Casimir inequalities for a spin-½ Heisenberg strip with three sites, one triangle and one square per cell

Each cell n ∈ ℤ has spins aₙ, bₙ and cₙ of length ½ (ħ = 1), and

H = Σₙ [aₙ·bₙ + 4 (aₙ·cₙ + aₙ·bₙ₊₁ + bₙ·bₙ₊₁ + cₙ·aₙ₊₂) + bₙ·cₙ₊₁].

Bound the ground-state energy per cell, e, in exact rationals by adding angular momenta.

Bounds and percentage ranges are rounded outwards (lower ends down, upper ends up), but a fraction's decimal after ≈ is rounded to the nearest. The gap and percentages come from the printed bounds.

Averaged over n, let x = ⟨aₙ·bₙ⟩, y = ⟨aₙ·cₙ⟩, z = ⟨aₙ·bₙ₊₁⟩, u = ⟨bₙ·bₙ₊₁⟩, v = ⟨bₙ·cₙ₊₁⟩ and w = ⟨cₙ·aₙ₊₂⟩, so that e = x + 4y + 4z + 4u + v + 4w. A block here is two groups of spins, with one coupling inside each and one between them. The pairs in a group of total length A add up to [A(A + 1) − Σs(s + 1)]/2, and groups of lengths A ≥ B have a scalar product in [−B(A + 1), AB]. A block's lowest level is a linear inequality on the means, and a linear program combines these.

Single bonds give x ≥ −3/4, y ≥ −3/4, z ≥ −3/4, u ≥ −3/4, v ≥ −3/4 and w ≥ −3/4, so e ≥ −3/4 − 3 − 3 − 3 − 3/4 − 3 = −27/2 = −13.5.

Blocks of three spins:
- (a₁ + b₁ + b₂)² ≥ 3/4 (spin ½ or more) puts its three pairs' sum at or above (3/4 − 3×3/4)/2, so x + z + u ≥ −3/4 (the last optimum had −9/4).
- c₂·(b₁ + a₂) ≥ −½×(1 + 1), so y + v ≥ −1 (was −3/2).
- c₁·(a₁ + a₃) ≥ −½×(1 + 1), so y + w ≥ −1 (was −3/2).
- b₂·(a₁ + b₁) ≥ −½×(1 + 1), so z + u ≥ −1 (was −3/2).
- c₂·(b₁ + a₄) ≥ −½×(1 + 1), so v + w ≥ −1 (was −3/2).
Then e = (x + z + u) + (1/2)(y + v) + (7/2)(y + w) + 3(z + u) + (1/2)(v + w) ≥ −3/4 − 1/2 − 7/2 − 3 − 1/2 = −33/4 = −8.25. An optimal point is x = 1/4, y = −1/2, z = −1/2, u = −1/2, v = −1/2, w = −1/2.

Blocks of four spins:
- a₃·(c₁ + c₃ + b₄) ≥ −½×(3/2 + 1), so y + z + w ≥ −5/4 (was −3/2).
- b₂·(a₁ + b₁ + b₃) ≥ −½×(3/2 + 1), so z + 2u ≥ −5/4 (was −3/2).
- b₂·(b₁ + b₃ + c₃) ≥ −½×(3/2 + 1), so 2u + v ≥ −5/4 (was −3/2).
Then e = (x + z + u) + (5/2)(y + z + w) + (3/2)(y + w) + (1/2)(z + 2u) + (2u + v) ≥ −3/4 − 25/8 − 3/2 − 5/8 − 5/4 = −29/4 = −7.25. An optimal point is x = 0, y = −1/4, z = −1/4, u = −1/2, v = −1/4, w = −3/4. Such blocks of five or six gain nothing in x, y, z, u, v and w alone.

Bring in the uncoupled p = ⟨bₙ·bₙ₊₂⟩ and q = ⟨aₙ·bₙ₊₂⟩, which must cancel in the end:
- With a₁ + b₁ + b₃ of length ½ or 3/2, 3 b₂·(a₁ + b₁ + b₃) + a₁·b₁ + a₁·b₃ + b₁·b₃ is at least −9/4 − 3/4 = −3 or −15/4 + 3/4 = −3, so x + 3z + 6u + p + q ≥ −3.
- With a₁ + b₁ of length 0 or 1, −2 b₃·(a₁ + b₁) + a₁·b₁ is at least 0 − 3/4 = −3/4 or −1 + 1/4 = −3/4, so x − 2p − 2q ≥ −3/4.
- c₂·(b₁ + a₂ + a₄) ≥ −½×(3/2 + 1), so y + v + w ≥ −5/4.
Then e = (2/3)(x + 3z + 6u + p + q) + (1/3)(x − 2p − 2q) + 2(y + z + w) + (y + v + w) + (y + w) ≥ −2 − 1/4 − 5/2 − 5/4 − 1 = −7. An optimal point is x = −1/12, y = −3/4, z = −1/4, u = −5/12, v = −1/4, w = −1/4, p = 1/12, q = 1/4.

All two-group blocks of up to six among nine consecutive spins (ordered a₁, b₁, c₁, a₂, …), with 24 unknowns, give e ≥ −541/81 ≈ −6.6790 from 17 inequalities, a separate certificate that is not printed. The uncoupled p and q were picked with hindsight, by trying subsets of the means in this program's certificate.

From above, take products of blocks in which two groups at full length are coupled to their least total spin. The projection theorem gives the moments, and a bond between blocks has their product. Periods of 1, 2 and 3 cells were searched.
- Single spins, repeated every two cells: point a₁, b₁, c₂ up and c₁, a₂, b₂ down. Then x = 1/4, y = −1/4, z = −1/4, u = −1/4, v = 1/4 and w = −1/4, so e ≤ −7/2 = −3.5.
- Pairs, repeated every two cells: couple a₁ with c₁ to a singlet, so that ⟨a₁·c₁⟩ = −3/4; likewise b₁ with b₂; likewise a₂ with c₂. Then x = 0, y = −3/4, z = 0, u = (−3/4 + 0)/2 = −3/8, v = 0 and w = 0, so e ≤ −9/2 = −4.5.
- Up to four spins: nothing lower was found.

Numerically, weighted clusters of 13 spins certify e ≥ −6.161 (0.8 s for the best cluster tried), and a matrix-product state of bond dimension 32 certifies e ≤ −5.788 (1 s). The gap between the rational bounds −541/81 (from all two-group blocks) and −9/2 is 2.18, about 38% of |e| ≈ 5.788. By the numerical bounds, the rational lower bound's own error is 23 to 41% of that gap.

The matrix-product state has x = 0.140, y = −0.392, z = −0.306, u = −0.382, v = 0.085, w = −0.423, p = 0.160 and q = 0.154 (uncertified). Its excess over −7, which includes its own error, is the sum of each inequality's slack times its multiplier:

inequality | slack | multiplier | product
x + 3z + 6u + p + q ≥ −3 | 0.244 | 2/3 | 0.163
x − 2p − 2q ≥ −3/4 | 0.262 | 1/3 | 0.087
y + z + w ≥ −5/4 | 0.129 | 2 | 0.258
y + v + w ≥ −5/4 | 0.520 | 1 | 0.520
y + w ≥ −1 | 0.185 | 1 | 0.185

These products, from the rounded means, add up to 1.213.

With coupling J on the y, z, u and w bonds, e = x + Jy + Jz + Ju + v + Jw. Keep to coupled pairs. Other blocks then matter too:
- b₁·(a₁ + c₂) ≥ −½×(1 + 1), so x + v ≥ −1.

J | optimal x, y, z, u, v, w | e ≥
0 to 1 | −1/2, −1/4, 0, −1/4, −1/2, −1/2 | −1 − J
1 to 8 | 0, −1/4, −1/4, −1/2, −1/4, −3/4 | −1/4 − (7/4)J